A donor in a parabolic dot

The confinement has ω_x = 2, ω_y = 2 and ω_z = 4. In effective atomic units and without spin, H = ½p² + 2x² + 2y² + 8z² − 1/r. Enclose E, the lowest level with L_z = m = 2 and even parity under z → −z, in the 3D continuum.

Bounds, including intermediate ones, are rounded outwards (lower ones down, upper ones up). Gaps and percentages come from the printed numbers.

Expanded, H = H₀ − 1/r with H₀ = ½p² + 2ρ² + 8z², where ρ² = x² + y². Its transverse frequency is 2. Its spectrum in the sector starts at E₀ = 3·2 + 0.5·4 = 8.

Dropping the harmonic terms leaves the Coulomb level n = 3, so E ≥ −1/18. The tangent 2ρ² ≥ 3.9191 − 1.92/ρ² turns |m| = 2 into 0.4 and n into 1.4, so dropping the well in z, E ≥ 3.6639. Giving 0.055p² to the attraction puts its level n = 3 at −(1/18)/0.11. Then H₀ − 0.055p² starts at 8·√0.89 ≥ 7.5471. Together, E ≥ 7.0420. From above, the trial function r² e^(−λr) with nℓ = 3d has ⟨H⟩ = 0.5λ² − (1/3)λ + 40/λ², and λ = 3.1 gives E ≤ 7.9340.

To prove E ≥ ε, show that H − ε has no negative eigenvalue. For a share t of the kinetic energy, write H − ε = [t(p² + λ²)/2 − 1/r] + W. The bracket is diagonal in the Sturmians, which are Coulomb functions with the common exponent λ and ⟨1/r⟩ = 1. Its entries are tλn − 1, with n = radial nodes + ℓ + 1, so only the first few are negative. If W ≥ 0, then W ≥ WP(PWP)⁻¹PW for any projector P (Aronszajn), and with P on a few Sturmians that leaves a finite matrix. For one function φ, with w = ⟨s, Wφ⟩ on each Sturmian s, the determinant changes sign, so that one negative eigenvalue is lifted, if ⟨φ, Wφ⟩ + Σw²/(tλn − 1) < 0. Sturmians left out of a table have w = 0.

Take t = 0.0895, λ = 3.5 and ε = 7.085. Then H₀ − 0.04475p² starts at 8·√0.9105 ≥ 7.6336. That is at least ε + tλ²/2 = 7.6331875, so W ≥ 0. For the single Sturmian φ with nℓ = 3d,
  Wφ = [9.56025/r − 13.21 + 2ρ² + 8z²]φ.
The table has each operator's element between s and φ at λ = 1. By scaling, w is their sum with the weights −13.21/3.5 ≈ −3.7743, 2/3.5³ ≈ 0.046647 and 8/3.5³ ≈ 0.18659, plus 9.56025 for s = φ.
s (nℓ) | overlap | ρ² | z² | w | tλn − 1 | w²/(tλn − 1)
3d | 3 | 36 | 6 | 1.036 | −0.06025 | −17.81
4d | −√6/2 | −18√6 | −3√6 | 1.195 | 0.253 | 5.644
5d | 0 | 36√21/7 | 6√21/7 | 1.832 | 0.56625 | 5.927
5g | 0 | −30√7/7 | 30√7/7 | 1.587 | 0.56625 | 4.448
6d | 0 | −9√14/7 | −3√14/14 | −0.3740 | 0.8795 | 0.1590
6g | 0 | 3√70/7 | −3√70/7 | −0.5018 | 0.8795 | 0.2863
The last column and ⟨φ, Wφ⟩ = 1.036 add up to −0.31 < 0. That lifts the bracket's only negative entry, so E ≥ 7.085.

Now P takes all Sturmians with n ≤ N. The upper bound is Rayleigh–Ritz's in the same shells, with its own λ, and both are checked in interval arithmetic.
N | functions | λ | t | lower | upper | gap/binding | seconds, given λ
3 | 1 | 3.5 | 0.0895 | 7.085 | 7.95 | 0.96 | 0.03
4 | 2 | 3 | 0.106 | 7.087 | 7.57 | 0.53 | 0.03
5 | 4 | 4 | 0.0749 | 7.094 | 7.22 | 0.14 | 0.02
7 | 9 | 4 | 0.0748 | 7.0964 | 7.112 | 0.017 | 0.03
9 | 16 | 5 | 0.05455 | 7.09675 | 7.0980 | 0.0014 | 0.03
12 | 30 | 8 | 0.02507 | 7.096843 | 7.096909 | 7.3e-5 | 0.05
16 | 56 | 8 | 0.02506 | 7.0968839 | 7.09688767 | 4.2e-6 | 0.07
22 | 110 | 8 | 0.025 | 7.09688758473 | 7.09688758541 | 7.5e-10 | 0.05
The binding energy obeys 0.90311241459 ≤ E₀ − E ≤ 0.90311241527, and relative gaps use its lower end. The earlier lower bounds fall short of the best upper one by 792% (free atom), 380% (tangent), 6.1% (shared kinetic energy) and 1.3% (one-function projection).

Keeping only the lowest angular momenta, at N = 12 and the same λ, with t searched afresh:
max ℓ | its weight in ψ at N = 22 (uncertified) | lower | upper
2 | 0.9571 | 7.063 | 7.43
4 | 0.0410 | 7.0961 | 7.122
6 | 0.0018 | 7.09684 | 7.0984
8 | 7.6e-5 | 7.096843 | 7.096978

The best Ritz function's moments (uncertified), with the first trial's in brackets, are ⟨1/r⟩ ≈ 0.921 (1.03), ⟨ρ²⟩ ≈ 1.40 (1.25) and ⟨z²⟩ ≈ 0.122 (0.208).

Other levels, bounded the same way:
sector | level | lower | upper | level − E ≥ | ≤
m = 0, even in z | 1 | 2.03303 | 2.03313 | −5.06386 | −5.06375
m = 0, odd in z | 1 | 6.66721 | 6.66729 | −0.42968 | −0.42959
m = 1, even in z | 1 | 4.83058 | 4.83063 | −2.26631 | −2.26625

Varying a factor on the confining frequencies:
factor | E₀ | binding at least | at most
0.3 | 2.4 | 0.50271 | 0.50275
0.7 | 5.6 | 0.75844 | 0.75849
1 | 8 | 0.90311 | 0.90312
1.4 | 11.2 | 1.06540 | 1.06541